CH₂⁷⁺ as a right-angled triangle, lowest π state: a lower bound from the local energy of a combination of Slater functions

An electron moves around these fixed nuclei, with positions (x, y, z) in bohr:
  1: charge 6 at (0, −0.01, 0)
  2: charge 1 at (1, −0.01, 0)
  3: charge 1 at (0, 1.39, 0)
E is the lowest level that is odd in z. In atomic units, without the constant repulsion between the nuclei, H = −∇²/2 + V, where V is the sum over the nuclei of −(charge)/(distance from the nucleus). The lowest such state is χ = z times a positive function, as it has no nodes beyond those that its symmetry forces. Since ∇²χ = 0, ∇²(χf) = χΔf, where Δf = ∇²f + 2∇χ·∇f/χ.
A variational calculation with many Gaussians gives E ≈ −6.031 (computed). The task is to prove a lower bound without a basis set.

Terms that are alike share a coefficient, and are written as sums:
  Σ is over all the nuclei
  Σ_A is over nucleus 1
  Σ_B is over nucleus 2
  Σ_C is over nucleus 3
  Σ_K is over the pair (1, 2), 1.0 apart
  Σ_L is over the pair (1, 3), 1.4 apart
  Σ_M is over the pair (2, 3), 1.7 apart
  Σ_T is over the triple (1, 2, 3)
Inside a sum, a, b and d are the electron's distances from the first, second and third nucleus. So |∇a| = 1 and Δa = 4/a, and c = ∇a·∇b is the cosine of the angle between the directions to the two nuclei. Also r² = x² + y² + z².

For a positive function P, which may have cusps but no kink across a surface, the local energy of φ = χP is
  W = Hφ/φ = V − ΔP/(2P).
For any state ψ of this symmetry, integration by parts gives ⟨ψ|H − W|ψ⟩ = ∫|∇ψ − ψ∇φ/φ|²/2 ≥ 0, so E ≥ inf W (Barta's inequality). If P is a linear combination of fixed functions, W ≥ a given bound is one linear constraint on the coefficients for each point, so the best bound comes from linear programs, and needs no integrals. Only a few constraints are active. Adding a multiple of f to P changes W at the rate ((V − W)f − Δf/2)/P. The sum of these rates, weighted by the active constraints' Lagrange multipliers, is the rate at which the best bound starts to change, so it gives the coefficient's sign. The exception is an f that outgrows P far away, as a negative coefficient would then make P negative. Limits are for ε → 0⁺. Where W diverges, the constraint is that its leading coefficient is not negative, and the rates are those of that coefficient. The rates use the printed coefficients. Multipliers and optimized values are only computed. The multipliers add up to 1, apart from those where W diverges, and negligible ones are left out. “Proved” means that P > 0 and W ≥ the bound were verified for all configurations by interval arithmetic on boxes, with 1/r as a coordinate far away, and with each pole bounded through its coefficient. Proved bounds are rounded down, and the gaps and their percentages come from the bounds and E as printed.

Far away, W tends to −k²/2 if P falls off as exp(−kr), so the bound can only approach E if k ≤ √(−2E) ≈ 3.47. Start with equal orbitals on all the nuclei, P = Σ(exp(−3.1a)). At a nucleus, W has a pole with coefficient 6.2/P minus the charge. For one nucleus of each kind:
  nucleus 1: P ≈ 1.058, coefficient −0.140
  nucleus 2: P ≈ 1.050, coefficient 4.905
  nucleus 3: P ≈ 1.018, coefficient 5.090
A negative pole leaves W unbounded below, so this gives no bound.

Each new term comes from a scan of simple ones, with exponents and constants sized from the variational calculation. Every candidate in turn is added, with all the coefficients roughly optimized, and is set aside if that fails or makes them very large. One of the rest is picked by how close its bound comes to the computed E, with a penalty for a long formula. The other candidates shown are sampled afterwards, favouring those that gain, but leaving out any that beat it or nearly tie. Pairs of the candidates shown are tried too, though some may be skipped. A pair is kept only if it looks clearly better than those tried that include the term picked and have no tiny coefficient. The search also tries dropping a term that it added earlier. These tries are reported only when they are adopted.

Round 1. About 130 candidates are tried for a term βf, including these:
  f = Σ_L(a exp(−3.1b)), Δf = Σ_L((4/a − 12.4a/b + 9.61a − 6.2c) exp(−3.1b)). It outgrows P far away, so β ≥ 0.
  f = Σ_T((a + b + d) exp(−1.1a − 1.1b − 1.1d)).
  f = Σ_K(exp(−3.1a − 1.55b)), Δf = Σ_K((−12.4/a − 6.2/b + 2.4025(5 + 4c)) exp(−3.1a − 1.55b)).
  f = Σ_K(exp(−3.1a)/(2 + b)), Δf = Σ_K((−12.4/(a(2 + b)) + 9.61/(2 + b) − 4/(b(2 + b)²) + 6.2c/(2 + b)² + 2/(2 + b)³) exp(−3.1a)).
  f = Σ_K(exp(−2.48a − 0.62b)), Δf = Σ_K((−9.92/a − 2.48/b + 0.3844(17 + 8c)) exp(−2.48a − 0.62b)).
With all the coefficients optimized again:
  f | best β | bound
  Σ_L(a exp(−3.1b)) | no bound
  Σ_T((a + b + d) exp(−1.1a − 1.1b − 1.1d)) | −0.37 | −8.6
  Σ_K(exp(−3.1a − 1.55b)) | 3.6 | −8.0
  Σ_K(exp(−3.1a)/(2 + b)) | 31 | −7.0
  Σ_K(exp(−2.48a − 0.62b)) | −0.27 | −10.0
Keep Σ_K(exp(−3.1a)/(2 + b)), so that P = Σ(exp(−3.1a)) + β Σ_K(exp(−3.1a)/(2 + b)).
With β = 30, E ≥ −6.96 is proved, which leaves a gap of 0.93 to the computed E.
At the optimum, the active constraint is:
  (1) (−0.1, 0.7, 0), 0.70 from nucleus 3: multiplier 1

Round 2. About 130 candidates are tried for a term γf, including these:
  f = Σ_K(a² exp(−3.1b)), Δf = Σ_K((10 − 12.4a²/b + 9.61a² − 12.4ac) exp(−3.1b)). It outgrows P far away, so γ ≥ 0.
  f = Σ_K(ab exp(−5a − 5b)), Δf = Σ_K((4a/b + 4b/a − 10a(3 + c) − 10b(3 + c) + 2c + 50ab(1 + c)) exp(−5a − 5b)).
  f = Σ_L(exp(−2.48a − 0.62b)), Δf = Σ_L((−9.92/a − 2.48/b + 0.3844(17 + 8c)) exp(−2.48a − 0.62b)).
  f = Σ_C(a³ exp(−3.1a)), Δf = Σ_C((18a − 31a² + 9.61a³) exp(−3.1a)). It outgrows P far away, so γ ≥ 0.
  f = Σ_L((a² − b²) exp(−10a)), Δf = Σ_L((−80a + 40b²/a + 100a² − 100b² + 40bc) exp(−10a)).
  f = Σ_M((b − a) exp(−3.1b)), Δf = Σ_M((−4/a + 4/b − 12.4(b − a)/b + 6.2(c − 1) + 9.61(b − a)) exp(−3.1b)).
With all the coefficients optimized again:
  f | rate at (1) | best γ | bound
  Σ_K(a² exp(−3.1b)) | −0.056 | no gain (meaning under about 1% of what is left to gain)
  Σ_K(ab exp(−5a − 5b)) | −0.00035 | −170 | −6.89
  Σ_L(exp(−2.48a − 0.62b)) | 0.30 | 7.0 | −6.36
  Σ_C(a³ exp(−3.1a)) | −0.15 | no gain
  Σ_L((a² − b²) exp(−10a)) | 0.017 | no gain
  Σ_M((b − a) exp(−3.1b)) | 0.26 | 0.47 | −6.81
Keep Σ_L(exp(−2.48a − 0.62b)), so that P = Σ(exp(−3.1a)) + β Σ_K(exp(−3.1a)/(2 + b)) + γ Σ_L(exp(−2.48a − 0.62b)).
With γ = 7 and β = 90, E ≥ −6.37 is proved, which leaves a gap of 0.34.
At the optimum, the active constraints are:
  (1) (−0.4, 0, 0), 0.40 from nucleus 1: multiplier 0.8
  (2) (0.6, 0.8, 0), 0.84 from nucleus 3: multiplier 0.2

Round 3. About 120 candidates are tried for a term δf, including these:
  f = Σ_C(a² exp(−10a)), Δf = Σ_C((10 − 80a + 100a²) exp(−10a)).
  f = x² exp(−6√(0.5 + r²)), Δf = (2 + 36r²x²/(0.5 + r²) + 6r²x²/((0.5 + r²)√(0.5 + r²)) − 54x²/√(0.5 + r²)) exp(−6√(0.5 + r²)).
  f = Σ_A(exp(−3.1a)/(2 + a)), Δf = Σ_A((−12.4/(a(2 + a)) + 9.61/(2 + a) − 4/(a(2 + a)²) + 6.2/(2 + a)² + 2/(2 + a)³) exp(−3.1a)).
  f = z² exp(−3.1√(0.5 + r²))/(0.5 + r²), Δf = (6/(0.5 + r²) − 27.9z²/((0.5 + r²)√(0.5 + r²)) − 18z²/(0.5 + r²)² + 9.61r²z²/(0.5 + r²)² + 15.5r²z²/((0.5 + r²)²√(0.5 + r²)) + 8r²z²/(0.5 + r²)³) exp(−3.1√(0.5 + r²)).
  f = Σ_K(exp(−3a − 3b)), Δf = Σ_K((−12/a − 12/b + 18 + 18c) exp(−3a − 3b)).
With all the coefficients optimized again:
  f | rates at (1), (2) | weighted sum | best δ | bound
  Σ_C(a² exp(−10a)) | −0.0000042, −0.00095 | −0.00019 | −30 | −6.36
  x² exp(−6√(0.5 + r²)) | 0.0016, 0.00046 | 0.0014 | 73 | −6.34
  Σ_A(exp(−3.1a)/(2 + a)) | 0.017, −0.0080 | 0.012 | 11 | −6.23
  z² exp(−3.1√(0.5 + r²))/(0.5 + r²) | −0.041, −0.024 | −0.038 | −3.9 | −6.27
  Σ_K(exp(−3a − 3b)) | −0.0044, −0.0041 | −0.0043 | −7.5 | −6.32
Keep Σ_A(exp(−3.1a)/(2 + a)), so that P = Σ(exp(−3.1a)) + β Σ_K(exp(−3.1a)/(2 + b)) + γ Σ_L(exp(−2.48a − 0.62b)) + δ Σ_A(exp(−3.1a)/(2 + a)).
With δ = 10, γ = 9 and β = 40, E ≥ −6.228 is proved, which leaves a gap of 0.20.
At the optimum, the active constraint is:
  (1) (0.6, 0.4, 0.6), 0.83 from nucleus 2: multiplier 1

Round 4. So far k = 3.1. Try other values in P = Σ(exp(−ka)) + β Σ_K(exp(−ka)/(2 + b)) + γ Σ_L(exp(−0.8ka − 0.2kb)) + δ Σ_A(exp(−ka)/(2 + a)), optimizing the coefficients for each:
  k = 2.5: −7.396
  k = 2.7: −6.610
  k = 3: −6.241
  k = 3.1: −6.226
  k = 3.2: −6.289
  k = 3.4: −6.543
So k stays at 3.1.

Round 5. About 120 candidates are tried for a term ηf, including these:
  f = Σ_K(exp(−2.48a − 0.62b)).
  f = Σ_K(ab exp(−1.55a − 1.55b)), Δf = Σ_K((4a/b + 4b/a − 3.1a(3 + c) − 3.1b(3 + c) + 2c + 4.805ab(1 + c)) exp(−1.55a − 1.55b)). It outgrows P far away, so η ≥ 0.
  f = Σ_T((a + b + d) exp(−1.1a − 1.1b − 1.1d)).
  f = z² exp(−3.1√(0.5 + r²))/(0.5 + r²).
  f = Σ_M(exp(−0.62a − 2.48b)), Δf = Σ_M((−2.48/a − 9.92/b + 0.3844(17 + 8c)) exp(−0.62a − 2.48b)).
  f = Σ_M(b² exp(−3.1a)), Δf = Σ_M((10 − 12.4b²/a + 9.61b² − 12.4bc) exp(−3.1a)). It outgrows P far away, so η ≥ 0.
  f = x² exp(−6√(1 + r²)), Δf = (2 + 36r²x²/(1 + r²) + 6r²x²/((1 + r²)√(1 + r²)) − 54x²/√(1 + r²)) exp(−6√(1 + r²)).
The rates are left out, because not all their weighted sums are reliable.
With all the coefficients optimized again:
  f | best η | bound
  Σ_K(exp(−2.48a − 0.62b)) | 100 | −6.180
  Σ_K(ab exp(−1.55a − 1.55b)) | no gain
  Σ_T((a + b + d) exp(−1.1a − 1.1b − 1.1d)) | 2.5 | −6.195
  z² exp(−3.1√(0.5 + r²))/(0.5 + r²) | −1.2 | −6.214
  Σ_M(exp(−0.62a − 2.48b)) | no gain
  Σ_M(b² exp(−3.1a)) | no gain
  x² exp(−6√(1 + r²)) | 160 | −6.201
Keep Σ_K(exp(−2.48a − 0.62b)), so that P = Σ(exp(−3.1a)) + β Σ_K(exp(−3.1a)/(2 + b)) + γ Σ_L(exp(−2.48a − 0.62b)) + δ Σ_A(exp(−3.1a)/(2 + a)) + η Σ_K(exp(−2.48a − 0.62b)).
With η = 100, δ = 290, γ = 56 and β = −70, E ≥ −6.183 is proved, which leaves a gap of 0.15.
At the optimum, the active constraints are:
  (1) (−0.5, −0.3, 0), 0.58 from nucleus 1: multiplier 0.98
  (2) (0.8, 0.3, 0), 0.37 from nucleus 2: multiplier 0.02

Round 6. The term Σ_K(exp(−3.1a)/(2 + b)) now adds little, as the others alone can reach −6.185.
Drop it, so that P = Σ(exp(−3.1a)) + γ Σ_L(exp(−2.48a − 0.62b)) + δ Σ_A(exp(−3.1a)/(2 + a)) + η Σ_K(exp(−2.48a − 0.62b)).
With η = 40, δ = 120 and γ = 27, E ≥ −6.189 is proved, which leaves a gap of 0.16.
At the optimum, the active constraint is:
  (1) (−0.5, −0.3, 0), 0.58 from nucleus 1: multiplier 1

Round 7. About 120 candidates are tried for a term βf, including these:
  f = Σ_A(exp(−3.1a)/(0.5 + a)), Δf = Σ_A((−12.4/(a(0.5 + a)) + 9.61/(0.5 + a) − 4/(a(0.5 + a)²) + 6.2/(0.5 + a)² + 2/(0.5 + a)³) exp(−3.1a)).
  f = Σ_A(a² exp(−6a)), Δf = Σ_A((10 − 48a + 36a²) exp(−6a)).
  f = Σ_K((a − b) exp(−3.1a)), Δf = Σ_K((4/a − 12.4(a − b)/a − 4/b + 6.2(c − 1) + 9.61(a − b)) exp(−3.1a)).
  f = Σ_L(ab exp(−1.55a − 1.55b)), Δf = Σ_L((4a/b + 4b/a − 3.1a(3 + c) − 3.1b(3 + c) + 2c + 4.805ab(1 + c)) exp(−1.55a − 1.55b)). It outgrows P far away, so β ≥ 0.
The rates are left out, because not all their weighted sums are reliable.
With all the coefficients optimized again:
  f | best β | bound
  Σ_A(exp(−3.1a)/(0.5 + a)) | −5.7 | −6.160
  Σ_A(a² exp(−6a)) | 26 | −6.150
  Σ_K((a − b) exp(−3.1a)) | −14 | −6.162
  Σ_L(ab exp(−1.55a − 1.55b)) | no gain
Keep Σ_A(a² exp(−6a)), so that P = Σ(exp(−3.1a)) + γ Σ_L(exp(−2.48a − 0.62b)) + δ Σ_A(exp(−3.1a)/(2 + a)) + η Σ_K(exp(−2.48a − 0.62b)) + β Σ_A(a² exp(−6a)).
With β = 30, η = 40, δ = 110 and γ = 27.5, E ≥ −6.153 is proved, which leaves a gap of 0.12.
At the optimum, the active constraint is:
  (1) (0.7, 0.6, 0), 0.68 from nucleus 2: multiplier 1

Round 8. About 120 candidates are tried for a term ζf, including these:
  f = Σ_L((a − b)² exp(−1.55a − 1.55b)), Δf = Σ_L((8(a − b)/a − 6.2(a − b)²/a − 8(a − b)/b − 6.2(a − b)²/b + 4(1 − c) + 4.805(1 + c)(a − b)²) exp(−1.55a − 1.55b)).
  f = Σ_T(exp(−1.1a − 1.1b − 1.1d)).
  f = Σ_B(a exp(−10a)), Δf = Σ_B((4/a − 60 + 100a) exp(−10a)).
  f = Σ_M(exp(−1.55a − 1.55b)/(a + b)), Δf = Σ_M((−6.2/(a(a + b)) − 6.2/(b(a + b)) + 4.805(1 + c)/(a + b) − 4/(a(a + b)²) − 4/(b(a + b)²) + 6.2(1 + c)/(a + b)² + 4(1 + c)/(a + b)³) exp(−1.55a − 1.55b)).
  f = Σ_L(exp(−3.1a)/(0.5 + b)), Δf = Σ_L((−12.4/(a(0.5 + b)) + 9.61/(0.5 + b) − 4/(b(0.5 + b)²) + 6.2c/(0.5 + b)² + 2/(0.5 + b)³) exp(−3.1a)).
  f = Σ_L(b² exp(−3.1a)), Δf = Σ_L((10 − 12.4b²/a + 9.61b² − 12.4bc) exp(−3.1a)). It outgrows P far away, so ζ ≥ 0.
One more from the sample is left out, because its weighted sum of rates is unreliable.
With all the coefficients optimized again:
  f | rate at (1) | best ζ | bound
  Σ_L((a − b)² exp(−1.55a − 1.55b)) | −0.014 | −3.2 | −6.114
  Σ_T(exp(−1.1a − 1.1b − 1.1d)) | 0.033 | 11 | −6.090
  Σ_B(a exp(−10a)) | −0.0015 | −5.8 | −6.145
  Σ_M(exp(−1.55a − 1.55b)/(a + b)) | 0.045 | 14 | −6.096
  Σ_L(exp(−3.1a)/(0.5 + b)) | −0.00041 | no gain
  Σ_L(b² exp(−3.1a)) | −0.051 | no gain
Keep Σ_T(exp(−1.1a − 1.1b − 1.1d)), so that P = Σ(exp(−3.1a)) + γ Σ_L(exp(−2.48a − 0.62b)) + δ Σ_A(exp(−3.1a)/(2 + a)) + η Σ_K(exp(−2.48a − 0.62b)) + β Σ_A(a² exp(−6a)) + ζ Σ_T(exp(−1.1a − 1.1b − 1.1d)).
With ζ = 10, β = 100, η = 70, δ = 230 and γ = 50, E ≥ −6.092 is proved, which leaves a gap of 0.061.

In all, P = Σ(exp(−3.1a)) + 50 Σ_L(exp(−2.48a − 0.62b)) + 230 Σ_A(exp(−3.1a)/(2 + a)) + 70 Σ_K(exp(−2.48a − 0.62b)) + 100 Σ_A(a² exp(−6a)) + 10 Σ_T(exp(−1.1a − 1.1b − 1.1d))
gives E ≥ −6.092. The gap is 1.0% of the binding energy, −E.